Two strictly correlated electrons in a Gaussian dot with a dome-shaped core

In the continuous plane, two electrons have a density ρ that is the sum of a part ∝ (1 − r²/4) for r < 2, holding 0.25, and a part ∝ exp(−r²/9), holding 1.75. Pairs at distance d repel with w = 1/d. V is the least mean repulsion of any plan, a joint distribution of the two positions with density ρ.

Bounds on the repulsion are rounded outwards (lower ones down, upper ones up). Gaps come from the printed numbers.

The distance is at most r₁ + r₂, with equality on opposite sides of the centre. Its mean is therefore at most ∫rρ ≈ 0.25·(16/15) + 1.75·2.659 ≈ 4.920, and as w is falling and convex, V ≥ w(∫rρ) ≥ 0.203. Placing the second electron at −r₁ gives V ≤ ∫ρ/(4r) ≤ 0.342. Convexity also makes it best to match small radii with large ones, since swapping partners brings two distances closer together whenever one pair has both larger radii. With N(r) the mean number within r, the optimal plan has N(r₁) = t and N(r₂) = 2 − t, for t uniform in (0, 1). The two radii meet at r = 2.24.

To bound its energy, cut t into K equal slices. Since w is convex, a pair's mean repulsion in a slice is at least w at its mean distance (Jensen), and at most the chord of w there, drawn across all distances that the positions' ranges allow (w at the least, if they are unbounded). For K = 5, with the chords from unrounded radii:
t | inner radius | outer radius | mean distance | repulsion ≥ | ≤
0 to 0.2 | 0 to 0.814 | 4.42 to ∞ | 0.5362 + 5.285 | 0.1717 | 0.2264
0.2 to 0.4 | 0.814 to 1.19 | 3.64 to 4.42 | 1.01 + 4.00 | 0.1996 | 0.2024
0.4 to 0.6 | 1.19 to 1.52 | 3.10 to 3.64 | 1.355 + 3.363 | 0.2119 | 0.2138
0.6 to 0.8 | 1.52 to 1.85 | 2.65 to 3.10 | 1.682 + 2.874 | 0.2194 | 0.2212
0.8 to 1 | 1.85 to 2.24 | 2.24 to 2.65 | 2.0453 + 2.4473 | 0.2225 | 0.2244

Averaging over the slices, with the last upper bound standing for V in gap/V:
K | V ≥ | V ≤ | gap/V | time
1 | 0.203 | 0.446 | 118% | <0.01 s
2 | 0.204 | 0.265 | 30% | <0.01 s
5 | 0.20502 | 0.21764 | 6.1% | <0.01 s
20 | 0.20536 | 0.20684 | 0.72% | 0.02 s
100 | 0.205412 | 0.205566 | 0.075% | 0.1 s
500 | 0.2054187 | 0.2054378 | 0.0093% | 0.4 s

The dual certificate is the Kantorovich potential u, with u′(r) = w′(r + f), where f is the partner's radius, and u(∞) = 0. Then u(r₁) + u(r₂) − w(d) is greatest on the plan, where it equals 0.396, so V = ∫ρu − 0.396. Uncertified values:
r | N(r) | f | w(r + f) | u(r) | u(f)
0.18 | 0.010 | 6.80 | 0.143 | 0.393 | 0.146
0.4 | 0.050 | 5.65 | 0.165 | 0.388 | 0.173
0.7 | 0.150 | 4.70 | 0.185 | 0.379 | 0.203
1 | 0.293 | 4.01 | 0.200 | 0.368 | 0.228
1.3 | 0.466 | 3.45 | 0.211 | 0.355 | 0.252
1.5 | 0.589 | 3.13 | 0.216 | 0.346 | 0.266
1.8 | 0.770 | 2.72 | 0.221 | 0.332 | 0.286
2 | 0.878 | 2.49 | 0.223 | 0.322 | 0.297
2.3 | 1.028 | 2.19 | 0.223 | 0.307 | 0.312
2.9 | 1.313 | 1.66 | 0.219 | 0.277 | 0.338
3.6 | 1.585 | 1.21 | 0.208 | 0.245 | 0.359
4.7 | 1.850 | 0.700 | 0.185 | 0.203 | 0.379